Relaxation rate of a birth–death process with cooperatively repressed production

A count n = 0, 1, 2, … rises by one at rate b(n) = 16n/(n + 5) + 100/(n² + 4) (saturating self-activation + cooperatively repressed production) and falls by one at rate d(n) = 3n + 0.2n(n − 1) (decay + pairwise competition). Bound the generator's gap Δ, with no cut-off on n.

Bounds are rounded outwards (lower ones down, upper ones up), and the constant B in Hardy's inequality is rounded up. Percentages come from the printed bounds.

For any observable f, the differences f(n+1) − f(n) decay under a tridiagonal matrix whose row n is −d(n), a(n) = b(n) + d(n+1), −b(n+1). Constants drop out, so its lowest level is Δ. A positive trial vector with successive ratios v(n) gives Chen's Barta-type bound Δ ≥ inf κ(n), κ = a(n) − d(n)/v(n−1) − b(n+1)v(n).
With v = 1, κ = (2n⁷ + 41n⁶ + 317n⁵ + 849n⁴ + 3461n³ + 14490n² + 40400n + 16000)/[5(n + 6)(n + 5)(n² + 2n + 5)(n² + 4)], and runs 16/3, 9.00, 7.18, 5.78, 5.26, 5.22, 5.41, 5.70, …. Its least value is at n = 5, so Δ ≥ 5.22.

From π(n+1)/π(n) = b(n)/d(n+1), the equilibrium π runs 0.0053, 0.0445, 0.1576, 0.2638, 0.2508, 0.1599, 0.0763, 0.0291, 0.0093, 0.0025, …, with median 4. Hardy's inequality gives Δ ≥ 1/(4B), where B is the largest product of a tail's probability and the resistance Σ1/(πb) between it and the median. From the unrounded π, the largest on each side are 0.207 × 0.648 for n ≤ 2 and 0.118 × 0.875 for n ≥ 6. So Δ ≥ 1/(4 × 0.135) ≥ 1.85.

To force κ ≥ x, take p(n) = b(n+1)v(n) from the pivots p(n) = a(n) − x − b(n)d(n)/p(n−1). Long values of b, d and a are shown to five digits, but used unrounded:
n | b | d | a | p at x = 5.9, rounded down | at 6, up
0 | 25 | 0 | 28 | 22.1 | 22
1 | 68/3 | 3 | 436/15 | 20.08 | 19.98
2 | 239/14 | 6.4 | 1909/70 | 15.93 | 15.81
3 | 178/13 | 10.2 | 1826/65 | 13.42 | 13.26
4 | 109/9 | 14.4 | 280/9 | 12.21 | 11.96
5 | 332/29 | 19 | 1028/29 | 11.73 | 11.27
6 | 247/22 | 24 | 4469/110 | 11.75 | 10.72
7 | 1784/159 | 29.4 | 46.420 | 12.44 | 9.649
8 | 2501/221 | 35.2 | 52.717 | – | 5.433
9 | 1364/119 | 41.4 | 7076/119 | – | −33.88
As p(7) ≥ b(8), continue with v = 1. Then κ(8 + j) − 5.9 ≥ (4j⁷ + 247j⁶ + 6347j⁵ + 86539j⁴ + 660077j³ + 2691022j² + 4842684j + 1625880)/[10(j + 14)(j + 13)(j² + 16j + 68)(j² + 18j + 85)] ≥ 0, so Δ ≥ 5.9. The pivot −33.88 shows that a finite block has a level at or below 6, so Δ ≤ 6.

The same two tests, with x optimized:
pivots kept | tail v | Δ ≥ | Δ ≤ | width over the best upper bound | seconds
2 | 10/9 | 5.43 | 20.3 | 250% | 0.3
4 | 9/8 | 5.43 | 11.2 | 97% | 0.3
6 | 21/20 | 5.892 | 7.31 | 24% | 0.3
8 | 1 | 5.9447 | 6.19 | 4.1% | 0.3
10 | 1 | 5.94736 | 5.971 | 0.40% | 0.3
12 | 1 | 5.94812 | 5.9494 | 0.022% | 0.3
14 | 1 | 5.94817 | 5.94822 | <0.001% | 0.2

So 5.94817 ≤ Δ ≤ 5.94822, a width of under 0.001% of the upper bound. Hardy reaches 31% of that bound, and v = 1 reaches 88%. The test function n has ⟨b⟩/Var n ≈ 13.6/2.27, about 1.01 times that bound (uncertified).